Ground-state phase diagram of the hard-core lattice gas on the triangular lattice

The infinite triangular lattice consists of the integer points (x, y), with metric R² = x² + xy + y². Each site has an occupation n = 0 or 1, and H = Σ V nᵢnⱼ − Σ μ nᵢ, counting each pair once, with couplings labelled by symmetry class. No two particles may form a pair of class 1, 2, 3 or 4.

class | R² | example | pairs per site
1 | 1 | (0,0) to (1,0) | 3
2 | 3 | (0,0) to (1,1) | 3
3 | 4 | (0,0) to (2,0) | 3
4 | 7 | (0,0) to (2,1) | 6
5 | 9 | (0,0) to (3,0) | 3
6 | 12 | (0,0) to (2,2) | 3
8 | 16 | (−3,0) to (1,0) | 3

Bound the ground-state energy per site, E₀, for all real V₅, V₆, V₈ and μ.

With spatial averages θ = ⟨n⟩ and P = ⟨nᵢnⱼ⟩, the energy per site is E = −μθ + 3V₅P₅ + 3V₆P₆ + 3V₈P₈. An inequality that holds in every state of a small cluster can be averaged over all the cluster's symmetry images. That makes it a linear constraint on these moments in any configuration, periodic or not. Below, a, b, c, … are the values on a cluster's sites, in order, and brackets give the classes of their pairs.

On the 4-site cluster a (0,0), b (1,0), c (4,0), d (0,2) [ab, ad, bd excluded; bc in class 5; cd in 6; ac in 8], the integer N = a+b−c+d has ⟨N⟩ = 2θ and ⟨N²⟩ = 4θ − 2P₅ − 2P₆ − 2P₈, so N(N−1) ≥ 0 gives L₁ = θ − P₅ − P₆ − P₈ ≥ 0.
On the 16-site cluster a (0,−1), b (1,−1), c (2,−1), d (3,−1), e (−1,0), f (0,0), g (1,0), k (2,0), l (3,0), m (−1,1), o (0,1), p (1,1), r (2,1), s (−1,2), t (0,2), u (1,2), add these lines, whose means follow the arrows:
  −(a + d) − 2(b + c + f + g + k + m + o + p + r + s + t + u) → −26θ
  2(bu + cs + mr) + at + dt → 8P₅
  ar + dm → 2P₆
  −2el → −2P₈
  au + ds − (al + de) → 0, in a further class 7, with R² = 13
Over 37 allowed states the least sum is −2, so L₂ = 1 − 13θ + 4P₅ + P₆ − P₈ ≥ 0.
On a (1,−1), b (2,−1), c (3,−1), d (0,0), e (1,0), f (2,0), g (3,0), k (−1,1), l (0,1), m (1,1), o (2,1), p (3,1), r (−1,2), s (0,2), t (1,2), u (2,2), v (0,3), add:
  k + p − (a + b + c + d + e + f + g + l + m + o + r + s + t + u + v) → −13θ
  at + br + bu + cs + dg + dv + gv + ru − (ko + lp) → 6P₅
  bv + du + gr − (ap + ck) → P₆
  −3kp → −3P₈
  au + av + cr + cv − (dp + gk + ku + pr) → 0, in class 7
Over 44 allowed states the least sum is −1, so L₃ = 1 − 13θ + 6P₅ + P₆ − 3P₈ ≥ 0.
On a (2,−2), b (3,−2), c (0,−1), d (1,−1), e (2,−1), f (3,−1), g (−1,0), k (0,0), l (1,0), m (2,0), o (3,0), p (−1,1), r (0,1), s (1,1), t (2,1), u (−1,2), v (0,2), w (1,2), β (2,2), γ (0,3), add:
  b + g − 2(d + e + f + k + l + m + p + r + s + t + v + w) → −22θ
  2(dw + fv + pt) − (br + gm) → 4P₅
  2fp − (bw + gw) − 2ou → −2P₆
  −2(aβ + cγ) − 3(bu + go) → −10P₈
  2(fγ + pβ) − (bp + bv + fg + gt) → 0, in class 7
Over 84 allowed states the least sum is −2, so L₄ = 1 − 11θ + 2P₅ − P₆ − 5P₈ ≥ 0.

These, with the obvious P₅ ≥ 0, P₆ ≥ 0 and P₈ ≥ 0, enclose a polytope with 6 vertices. As E is linear, its least value at a vertex bounds E₀ from below.

vertex | k with Lₖ = 0 | θ | P₅ | P₆ | P₈ | E
I | 1 | 0 | 0 | 0 | 0 | 0
II | 1, 2, 4 | 1/9 | 1/9 | 0 | 0 | (3V₅ − μ)/9
III | 2, 3, 4 | 1/12 | 1/36 | 0 | 1/36 | (V₅ + V₈ − μ)/12
IV | 1, 2, 3, 4 | 1/12 | 0 | 1/12 | 0 | (3V₆ − μ)/12
V | 2, 3 | 1/13 | 0 | 0 | 0 | −μ/13
VI | 1, 3, 4 | 1/16 | 0 | 0 | 1/16 | (3V₈ − μ)/16

Periodic structures realize these:
I: the empty lattice.
II: particles only at (0,0), with periods (3,0), (0,3) (9-site 3×3 cell).
III: particles only where 3x − y ≡ 0 mod 12 (12-site cell).
IV: particles only at (0,0), with periods (2,2), (−2,4) (12-site 2√3×2√3 cell).
V: particles only where 3x − y ≡ 0 mod 13 (13-site √13×√13 cell).
VI: particles only at (0,0), with periods (4,0), (0,4) (16-site 4×4 cell).

As all 6 are realized, the bound is always exact. A realized vertex is a ground state wherever no adjacent vertex (in brackets) is lower, for example:
IV: μ ≥ 3V₆ (I), 12V₅ ≥ 9V₆ + μ (II), V₅ + V₈ ≥ 3V₆ (III), μ ≥ 39V₆ (V), 9V₈ + μ ≥ 12V₆ (VI).
V: μ ≥ 0 (I), 39V₅ ≥ 4μ (II), 13V₅ + 13V₈ ≥ μ (III), 39V₆ ≥ μ (IV), 13V₈ + μ ≥ 0 (VI).
VI: μ ≥ 3V₈ (I), 48V₅ ≥ 27V₈ + 7μ (II), 4V₅ ≥ 5V₈ + μ (III), 12V₆ ≥ 9V₈ + μ (IV), 13V₈ + μ ≤ 0 (V).

The last table starts from the box in which each moment has its own range, and admits the Lₖ by cluster size. It counts the region's vertices and those that a structure realizes. The searches whose results were kept took 0.3 s, with candidate clusters and inequalities already listed.

inequalities | vertices | realized | relative volume
none | 16 | 1 | 511000
up to 4 sites | 5 | 1 | 21300
up to 16 sites | 5 | 4 | 1.08
up to 17 sites | 6 | 5 | 1.03
up to 20 sites | 6 | 6 | 1.00